A trapped atom with Weyl spin–orbit coupling

A spin-½ particle in three continuum dimensions has H = ½p² + ½r² + 0.75σ·p − 0.2σ·L, with Pauli matrices σ and ħ = m = 1. Enclose E, the third level of total angular momentum J = 1/2.

Bounds, including intermediate ones, are rounded outwards (lower ones down, upper ones up). Relative gaps and percentages come from the printed numbers.

The oscillator states (n, ℓ) in this sector have ℓ = 0 or 1, and energy 2n + ℓ + 3/2. On them σ·L = 0 and −2. The term in σ·p joins (n, 0) to (n, 1), with the squared element 0.5625(n + 3/2), and (n, 1) to (n + 1, 0), with 0.5625(n + 1). The sector is a chain with energies aᵢ and bonds bᵢ from i to i + 1:
i | n, ℓ | aᵢ | bᵢ²
0 | 0, 0 | 1.5 | 0.84375
1 | 0, 1 | 2.9 | 0.5625
2 | 1, 0 | 3.5 | 45/32
3 | 1, 1 | 4.9 | 1.125
4 | 2, 0 | 5.5 | 63/32
5 | 2, 1 | 6.9 | 1.6875
6 | 3, 0 | 7.5 | 81/32
7 | 3, 1 | 8.9 | 2.25
8 | 4, 0 | 9.5 | 99/32
9 | 4, 1 | 10.9 | 2.8125
10 | 5, 0 | 11.5 | 3.65625
11 | 5, 1 | 12.9 | 3.375

Cutting the chain gives upper bounds. For lower bounds, Cauchy–Schwarz trades each bond b of the tail for shifts −w and −b²/w of its two sites. If the tail then stays above ε, there are at most as many levels below ε as negative pivots dᵢ = aᵢ − ε − bᵢ²/dᵢ₊₁.

Keep 5 sites, with w alternating between 0.69 and 0.52 from b₄ on. Site 5 becomes 6.9 − 0.52 − (63/32)/0.69 ≥ 3.526, and site 6 becomes 7.5 − 0.69 − 1.6875/0.52 ≥ 3.564. Every two sites these rise by 1.2 and 0.92. At ε = 3.519:
  d₄ = 1.981 − 0.69 ≈ 1.291
  d₃ = 1.381 − 1.125/1.291 ≈ 0.50958
  d₂ = −0.019 − (45/32)/0.50958 ≈ −2.7786
  d₁ = −0.619 + 0.5625/2.7786 ≈ −0.41656
  d₀ = −2.019 + 0.84375/0.41656 ≈ 0.0065
With two negative pivots, E ≥ 3.519. The plain cut at ε = 3.585 has
  d₄ = 1.915
  d₃ = 1.315 − 1.125/1.915 ≈ 0.7275326
  d₂ = −0.085 − (45/32)/0.7275326 ≈ −2.017903
  d₁ = −0.685 + 0.5625/2.017903 ≈ −0.40625
  d₀ = −2.085 + 0.84375/0.40625 ≈ −0.0081
With three negative pivots, E ≤ 3.585.

Keep 10 sites, with w alternating between 0.38 and 0.41 from b₉ on. Site 10 becomes 11.5 − 0.41 − 2.8125/0.38 ≥ 3.68868421, and site 11 becomes 12.9 − 0.38 − 3.65625/0.41 ≥ 3.60231707. Every two sites these rise by 0.52 and 0.63. At ε = 3.52097738:
  d₉ = 7.37902262 − 0.38 ≈ 6.99902262
  d₈ = 5.97902262 − (99/32)/6.99902262 ≈ 5.536996616
  d₇ = 5.37902262 − 2.25/5.536996616 ≈ 4.9726651385
  d₆ = 3.97902262 − (81/32)/4.9726651385 ≈ 3.4699897514
  d₅ = 3.37902262 − 1.6875/3.4699897514 ≈ 2.8927099445
  d₄ = 1.97902262 − (63/32)/2.8927099445 ≈ 1.29843243371
  d₃ = 1.37902262 − 1.125/1.29843243371 ≈ 0.5125932466
  d₂ = −0.02097738 − (45/32)/0.5125932466 ≈ −2.764380672
  d₁ = −0.62097738 + 0.5625/2.764380672 ≈ −0.4174959978
  d₀ = −2.02097738 + 0.84375/0.4174959978 ≈ 0.000000077
With two negative pivots, E ≥ 3.52097738. The plain cut at ε = 3.52097813 has
  d₉ = 7.37902187
  d₈ = 5.97902187 − (99/32)/7.37902187 ≈ 5.559758985
  d₇ = 5.37902187 − 2.25/5.559758985 ≈ 4.974328068
  d₆ = 3.97902187 − (81/32)/4.974328068 ≈ 3.4701591723
  d₅ = 3.37902187 − 1.6875/3.4701591723 ≈ 2.89273293736
  d₄ = 1.97902187 − (63/32)/2.89273293736 ≈ 1.29843709338
  d₃ = 1.37902187 − 1.125/1.29843709338 ≈ 0.51259560589
  d₂ = −0.02097813 − (45/32)/0.51259560589 ≈ −2.7643687948
  d₁ = −0.62097813 + 0.5625/2.7643687948 ≈ −0.41749587356
  d₀ = −2.02097813 + 0.84375/0.41749587356 ≈ −0.000000071
With three negative pivots, E ≤ 3.52097813.

In exact arithmetic, with gaps relative to the oscillator energy 1:
sites | first w | lower | upper | relative gap | seconds
3 | 1.4 | 2.9 | 4.2 | 1.3 | 0.03
4 | 0.95 | 3.50 | 3.70 | 0.20 | 0.04
5 | 0.69 | 3.519 | 3.585 | 0.066 | 0.04
6 | 0.49 | 3.520 | 3.534 | 0.014 | 0.04
8 | 0.41 | 3.52097 | 3.52115 | 1.8e-4 | 0.04
10 | 0.38 | 3.52097738 | 3.52097813 | 7.5e-7 | 0.04
12 | 0.36 | 3.5209774056 | 3.5209774072 | 1.6e-9 | 0.04

The eigenstate's weights on sites 0 to 9 are about 0.1029, 0.4979, 0.0366, 0.1961, 0.1309, 0.0308, 0.0043, 4.4e-4, 3.2e-5 and 2.0e-6 (uncertified). Second-order perturbation theory from site 2 gives 3.5 + 0.5625/0.6 − (45/32)/1.4 ≈ 3.4330, which is below the best lower bound by 8.8% of 1.

The lowest level at four values of J:
J | without σ·p | lower | upper
1/2 | 1.5 | 0.98787 | 0.98788
3/2 | 2.3 | 1.65633 | 1.65634
5/2 | 3.1 | 2.36498 | 2.36499
7/2 | 3.9 | 3.09605 | 3.09606
Of these, J = 1/2 is the lowest.